The Jordan–Wigner solution of the XY model on an open chain of five sites

Each site has a spin ½ with Pauli matrices X, Y, Z, and a string is a product of these. Enclose the lowest eigenvalue E₀ of
  (a) H = −X₁X₂ − X₂X₃ − X₃X₄ − X₄X₅ − 2Y₁Y₂ − 3Y₂Y₃ − 3Y₃Y₄ − 2Y₄Y₅
  (b) H = −X₁X₂ − X₂X₃ − X₃X₄ − X₄X₅ − Y₁Y₂ + 2Y₂Y₃ + 2Y₃Y₄ − Y₄Y₅
  (c) H = −3X₁X₂ − 3X₂X₃ − 3X₃X₄ − 3X₄X₅ + Y₁Y₂ − 3Y₂Y₃ − 3Y₃Y₄ + Y₄Y₅

Bounds, including intermediate ones, are rounded outwards (lower ones down, upper ones up). Percentages come from the rounded numbers as printed.

(a) Let aⱼ = Z₁⋯Zⱼ₋₁Xⱼ and bⱼ = Z₁⋯Zⱼ₋₁Yⱼ, which all anticommute and square to 1. Then X₁X₂ = ia₂b₁, X₂X₃ = ia₃b₂, X₃X₄ = ia₄b₃, X₄X₅ = ia₅b₄, Y₁Y₂ = ia₁b₂, Y₂Y₃ = ia₂b₃, Y₃Y₄ = ia₃b₄, Y₄Y₅ = ia₄b₅. So H = Σ Mⱼₖ iaⱼbₖ. Rotating the a's and the b's separately makes M diagonal, so the levels are Σ ±ε over its singular values ε.

Here M = [[0, −2, 0, 0, 0], [−1, 0, −3, 0, 0], [0, −1, 0, −3, 0], [0, 0, −1, 0, −2], [0, 0, 0, −1, 0]] and MMᵀ = [[4, 0, 2, 0, 0], [0, 10, 0, 3, 0], [2, 0, 10, 0, 3], [0, 3, 0, 5, 0], [0, 0, 3, 0, 1]], with characteristic polynomial x⁵ − 30x⁴ + 307x³ − 1230x² + 1681x = x(x² − 15x + 41)². Its roots x = ε² give
  ε² = 0, so ε = 0
  ε² = 15/2 − √61/2, so 1.896 < ε < 1.897, twice
  ε² = 15/2 + √61/2, so 3.377 < ε < 3.378, twice
The lowest level is at least −1.897 − 1.897 − 3.378 − 3.378 = −10.55 and at most −10.546.

So −10.550 ≤ E₀ ≤ −10.546, and a zero mode makes it degenerate. The term-by-term bound, −14, is 33% deeper than this lower bound.

(b) Here M = [[0, −1, 0, 0, 0], [−1, 0, 2, 0, 0], [0, −1, 0, 2, 0], [0, 0, −1, 0, −1], [0, 0, 0, −1, 0]] and MMᵀ = [[1, 0, 1, 0, 0], [0, 5, 0, −2, 0], [1, 0, 5, 0, −2], [0, −2, 0, 2, 0], [0, 0, −2, 0, 1]], with characteristic polynomial x⁵ − 14x⁴ + 61x³ − 84x² + 36x = x(x − 6)²(x − 1)². Its roots x = ε² give
  ε² = 6, so ε = √6, twice
  ε² = 1, so ε = 1, twice
  ε² = 0, so ε = 0
The lowest level is −1 − 1 − √6 − √6 = −2 − 2√6 ≈ −6.8990.

So E₀ = −2 − 2√6 ≈ −6.8990, and a zero mode makes it degenerate. The term-by-term bound, −10, is 45% too low.

(c) Here M = [[0, 1, 0, 0, 0], [−3, 0, −3, 0, 0], [0, −3, 0, −3, 0], [0, 0, −3, 0, 1], [0, 0, 0, −3, 0]] and MMᵀ = [[1, 0, −3, 0, 0], [0, 18, 0, 9, 0], [−3, 0, 18, 0, 9], [0, 9, 0, 10, 0], [0, 0, 9, 0, 9]], with characteristic polynomial x⁵ − 56x⁴ + 982x³ − 5544x² + 9801x = x(x² − 28x + 99)². Its roots x = ε² give
  ε² = 0, so ε = 0
  ε² = 14 − √97, so 2.037 < ε < 2.038, twice
  ε² = 14 + √97, so 4.883 < ε < 4.884, twice
The lowest level is at least −2.038 − 2.038 − 4.884 − 4.884 = −13.844 and at most −13.840.

So −13.844 ≤ E₀ ≤ −13.840, and a zero mode makes it degenerate. The term-by-term bound, −20, is 44% deeper than this lower bound.